Electron capture from hydrogen (n = 1) into Ne⁹⁺ (n = 7)

An electron in ℝ³ has H = −½Δ − 10/r_A − 1/r_B in atomic units, with A and B fixed R apart. In ξ = (r_A+r_B)/R and η = (r_B−r_A)/R, the level 7iσ of NeH¹⁰⁺ has axial angular momentum m = 0, no node in ξ and 6 nodes in η, and 8kσ has one more in η (the names are those of the united atom). How close do their energies E come for 13 ≤ R ≤ 20?

Bounds are rounded outwards (lower ones down, upper ones up). Percentages and the tables' bounds on the gap come from the printed numbers.

A's n = 7 parabolic state with n₁ = 0, n₂ = 6 has E ≈ −50/49 − 1/R − 63/(10R²) − 1029/(25R³), and B's n = 1 state with n₂ = 0 has E ≈ −1/2 − 10/R. To order 1/R these uncertified curves meet at 9/(51/98) = 17.3, and with all their terms at 16.2. Their combinations have 6 + 0 = 6 or 7 nodes in η.

With E = −2p²/R², 2r_Ar_B(H−E) is the sum of X = −∂(ξ²−1)∂ + p²(ξ²−1) − 11Rξ on ξ > 1 and Y = −∂(1−η²)∂ + p²(1−η²) − 9Rη on |η| < 1. Both levels use X's lowest eigenvalue α, with Y's seventh or eighth β. Those never coincide, so 7iσ and 8kσ can't cross. As α + β grows with p and vanishes at a level, the level is above a trial energy exactly when α + β > 0 there. On Laguerre and Legendre series, X and Y are diagonal plus a sum of squares. Dropping the squares beyond a cut gives exact floors under α and β, and zeroing the coefficients beyond it gives ceilings.
At R = 16.13 and p = 12.1, 7iσ has α ≤ −160.63 and β ≤ 160.54, so α + β ≤ −0.09, and 8kσ has α ≥ −160.64 and β ≥ 160.89, so α + β ≥ 0.25. In Y, 146.4(1−η²) − 145.2η crests at η = −0.50 with the value 182.4, 21.9 above 7iσ's β ≈ 160.5, so the electron has to tunnel from B to A.

At 16.13, cuts at N Laguerre and L Legendre terms give:
N | L | 7iσ | 8kσ | apart by at least | time
2 | 15 | [−2.12, −1.12] | [−1.48, −1.01] | overlap | 10 ms
2 | 17 | [−1.21, −1.12] | [−1.19, −1.08] | overlap | 10 ms
3 | 19 | [−1.151, −1.125] | [−1.124, −1.116] | 0.001 | 10 ms
3 | 21 | [−1.1285, −1.1268] | [−1.1222, −1.1208] | 0.0046 | 10 ms
3 | 24 | [−1.12733, −1.12710] | [−1.12135, −1.12107] | 0.00575 | 10 ms
4 | 24 | [−1.12713, −1.12711] | [−1.12110, −1.12108] | 0.00601 | 10 ms

From 13 to 20 the two trade places. The last column has each one's probability (uncertified) of being on B's side of the crest in Y's potential.
R | 7iσ | 8kσ | gap ≤ | on B
13 | [−1.28, −1.27] | [−1.18, −1.17] | 0.11 | 0.94, 0.07
15.5 | [−1.151, −1.150] | [−1.131, −1.130] | 0.021 | 0.93, 0.06
16 | [−1.1310, −1.1309] | [−1.1239, −1.1238] | 0.0072 | 0.69, 0.31
16.13 | [−1.127119, −1.127118] | [−1.121090, −1.121089] | 0.00603 | 0.43, 0.57
16.3 | [−1.1238, −1.1237] | [−1.1161, −1.1160] | 0.0078 | 0.14, 0.86
16.5 | [−1.121, −1.120] | [−1.109, −1.108] | 0.013 | 0.04, 0.96
20 | [−1.095, −1.094] | [−1.002, −1.001] | 0.094 | <0.01, >0.99

A table says nothing between its rows, but the product RE falls as R grows, by the virial theorem. So on a stretch [x, y] the gap is at least (y × 8kσ's floor at y − x × 7iσ's ceiling at x)/y. For instance,
on [18.6, 20], (18.6×1.102 − 20×1.002)/20 ≥ 0.0228;
on [17.7, 18.6], (17.7×1.109 − 18.6×1.04)/18.6 ≥ 0.0153;
on [17.15, 17.7], (17.15×1.114 − 17.7×1.068)/17.7 ≥ 0.0113;
on [16.15, 16.187], (16.15×1.1266 − 16.187×1.1196)/16.187 ≥ 0.00442;
on [16.115, 16.15], (16.115×1.1275 − 16.15×1.1206)/16.15 ≥ 0.00445;
on [16.078, 16.115], (16.078×1.1285 − 16.115×1.1215)/16.115 ≥ 0.00440;
on [13.88, 14.8], (13.88×1.228 − 14.8×1.141)/14.8 ≥ 0.0106;
on [13, 13.88], (13×1.279 − 13.88×1.155)/13.88 ≥ 0.0429.
22 stretches prove a gap of at least 0.00400, 38 stretches (0.8 s) prove 0.00550, and 86 stretches (1.4 s) prove 0.00595. So the least gap is in [0.00595, 0.00603], which fixes it to 1.3%; its top end is 1.2% of hydrogen's n = 1 binding energy.

The slopes of the two series differ by 9/R² − 12.6/R³ − 123/R⁴ = 0.0299 at R = 16.1. With that, Landau–Zener theory (no bound) gives even odds of capture in one passage at the radial speed π(0.00603)²/(2 ln 2 × 0.0299) = 0.0028.